An organic radical with 20 nuclei, in a field

An electron spin 1/2 has H = 200 Sᶻ + Σ A S·I (model values, MHz) with 2 × ¹H (I = 1/2, A = 50), 9 × ¹⁹F (I = 1/2, A = 12), 3 × ¹⁹F (I = 1/2, A = 5), 4 × ¹H (I = 1/2, A = 1), 1 × ¹⁹F (I = 1/2, A = −20) and 1 × ³¹P (I = 1/2, A = −60). Bound the lowest energy E at M = Sᶻ + Σ Iᶻ = −9/2, −1/2 and 15/2.

Bounds are rounded outwards (lower ones down, upper ones up), and the pieces' minima and the coefficients in Hψ/ψ are rounded down. Gains and percentages come from the printed bounds.

A star of bonds has no sign problem, so by Perron–Frobenius each group's total spin K is maximal in the lowest state, K = (1, 9/2, 3/2, 2, 1/2, 1/2). Give each a piece A S·K + βSᶻ − μm, with m = Sᶻ + Kᶻ. These sum to H − μM if Σβ = 200 + 5μ, and then E ≥ μM + the sum of their minima. Their lower Breit–Rabi levels are −A/4 − μm − ½√(A²(K+½)² + 2Aβm + β²), or AK/2 ± β/2 − μm in the stretched states m = ±(K+½). With μ = 0, β = (144, 38, 15, 3, 0, 0) gives E ≥ −104.099 − 49.616 − 12.148 − 2.713 − 5.000 − 15.000 = −188.576 at every M.

Barta's bound is E ≥ min Hψ/ψ for any ψ > 0, with the off-diagonal elements made negative. View a group as 2K qubits with n up, and take ψ = Π zⁿ. To the diagonal energy, flip-flops add −Σ|A|z(2K − n)/2 with the electron up, and −Σ|A|n/(2z) with it down.

M = −9/2. The basis state Sᶻ = −1/2, Kᶻ = (1, −1/2, −3/2, −2, −1/2, −1/2) gives E ≤ −(200 + 50×1 − 12×1/2 − 5×3/2 − 1×2 + 20×1/2 + 60×1/2)/2 = −137.25. With μ = −6 the minima are:
  A = 50, β = 84.4, at m = 1/2: −12.5 + 3 − ½√(75² + 4220 + 84.4²) ≥ −74.632
  A = 12, β = 103.3, at m = −1: −3 − 6 − ½√(60² − 2479.2 + 103.3²) ≥ −63.295
  A = 5, β = 6.9, at m = −2 (stretched): 3.75 − 3.45 − 12 ≥ −11.700
  A = 1, β = −3.8, at m = −5/2 (stretched): 1 + 1.9 − 15 ≥ −12.100
  A = −20, β = −9.8, at m = 0: 5 − ½√(20² + 9.8²) ≥ −6.136
  A = −60, β = −11, at m = −1 (stretched): −15 + 5.5 − 6 ≥ −15.500
So E ≥ −74.632 − 63.295 − 11.700 − 12.100 − 6.136 − 15.500 + 27 = −156.363. With z = (2.3, 1.5, 0.34, 0.053, 1, 1), Hψ/ψ is at least:
  electron up, Σn = 5: −175.406 + 82.5n₁ + 15n₂ + 3.35n₃ + 0.526n₄, least at (0, 0, 0, 3, 1, 1): −173.828
  electron down, Σn = 6: −63.25 − 35.87n₁ − 10n₂ − 9.853n₃ − 9.934n₄, least at (2, 4, 0, 0, 0, 0): −174.99
So E ≥ −174.99 by Barta. Diagonalizing 282 states certifies [−147.267, −147.266], with ⟨Kᶻ⟩ ≈ (0.90, −0.51, −1.47, −2.00, −0.49, −0.48).

M = −1/2. The basis state Sᶻ = −1/2, Kᶻ = (1, 7/2, −3/2, −2, −1/2, −1/2) gives E ≤ −(200 + 50×1 + 12×7/2 − 5×3/2 − 1×2 + 20×1/2 + 60×1/2)/2 = −161.25. With μ = −3.8 the minima are:
  A = 50, β = 105, at m = 1/2: −12.5 + 1.9 − ½√(75² + 5250 + 105²) ≥ −84.594
  A = 12, β = 73.1, at m = 3: −3 + 11.4 − ½√(60² + 5263.2 + 73.1²) ≥ −51.197
  A = 5, β = 18.1, at m = −1: −1.25 − 3.8 − ½√(10² − 181 + 18.1²) ≥ −12.902
  A = 1, β = −1.5, at m = −3/2: −0.25 − 5.7 − ½√(2.5² + 4.5 + 1.5²) ≥ −7.753
  A = −20, β = −6.5, at m = −1 (stretched): −5 + 3.25 − 3.8 ≥ −5.550
  A = −60, β = −7.2, at m = 0: 15 − ½√(60² + 7.2²) ≥ −15.216
So E ≥ −84.594 − 51.197 − 12.902 − 7.753 − 5.550 − 15.216 + 1.9 = −175.312. With z = (2.3, 2.2, 1, 1, 1, 1), Hψ/ψ is at least:
  electron up, Σn = 9: −220.05 + 82.5n₁ + 19.2n₂ + 5n₃ + n₄, least at (0, 0, 3, 4, 1, 1): −201.05
  electron down, Σn = 10: −63.25 − 35.87n₁ − 8.728n₂ − 5n₃ − n₄, least at (2, 8, 0, 0, 0, 0): −204.814
So E ≥ −204.814 by Barta. Diagonalizing 472 states certifies [−168.017, −168.016], with ⟨Kᶻ⟩ ≈ (0.96, 3.46, −1.47, −2.00, −0.49, −0.49).

M = 15/2. The basis state Sᶻ = −1/2, Kᶻ = (1, 9/2, 3/2, 2, −1/2, −1/2) gives E ≤ −(200 + 50×1 + 12×9/2 + 5×3/2 + 1×2 + 20×1/2 + 60×1/2)/2 = −176.75. With μ = 3 the minima are:
  A = 50, β = 144.2, at m = 1/2: −12.5 − 1.5 − ½√(75² + 7210 + 144.2²) ≥ −105.691
  A = 12, β = 38.2, at m = 4: −3 − 12 − ½√(60² + 3667.2 + 38.2²) ≥ −61.708
  A = 5, β = 15.6, at m = 1: −1.25 − 3 − ½√(10² + 156 + 15.6²) ≥ −15.424
  A = 1, β = 3.3, at m = 3/2: −0.25 − 4.5 − ½√(2.5² + 9.9 + 3.3²) ≥ −7.350
  A = −20, β = 7.3, at m = −1 (stretched): −5 − 3.65 + 3 ≥ −5.650
  A = −60, β = 6.4, at m = −1 (stretched): −15 − 3.2 + 3 ≥ −15.200
So E ≥ −105.691 − 61.708 − 15.424 − 7.350 − 5.650 − 15.200 + 22.5 = −188.523. With z = (4, 12, 31, 160, 1, 1), Hψ/ψ is at least:
  electron up, Σn = 17: −1377.25 + 125n₁ + 78n₂ + 80n₃ + 80.5n₄, least at (0, 9, 3, 3, 1, 1): −193.75
  electron down, Σn = 18: −63.25 − 31.25n₁ − 6.5n₂ − 2.581n₃ − 0.504n₄, least at (2, 9, 3, 4, 0, 0): −194.009
So E ≥ −194.009 by Barta. Diagonalizing 62 states certifies [−181.8252, −181.8251], with ⟨Kᶻ⟩ ≈ (0.98, 4.49, 1.50, 2.00, −0.50, −0.49).

Each bound's distance from the upper end of E's enclosure, relative to that end's gain below the basis state. The last two bounds optimize a log ψ that is quadratic in the n's:
M | gain | pieces | Barta | quadratic, lower | quadratic, upper
−9/2 | 10.016 | 91% | 277% | −149.23 (20%) | −147.216 (0.50%)
−1/2 | 6.766 | 108% | 544% | −169.19 (17%) | −167.980 (0.53%)
15/2 | 5.0751 | 132% | 240% | −181.8312 (0.12%) | −181.8248 (<0.01%)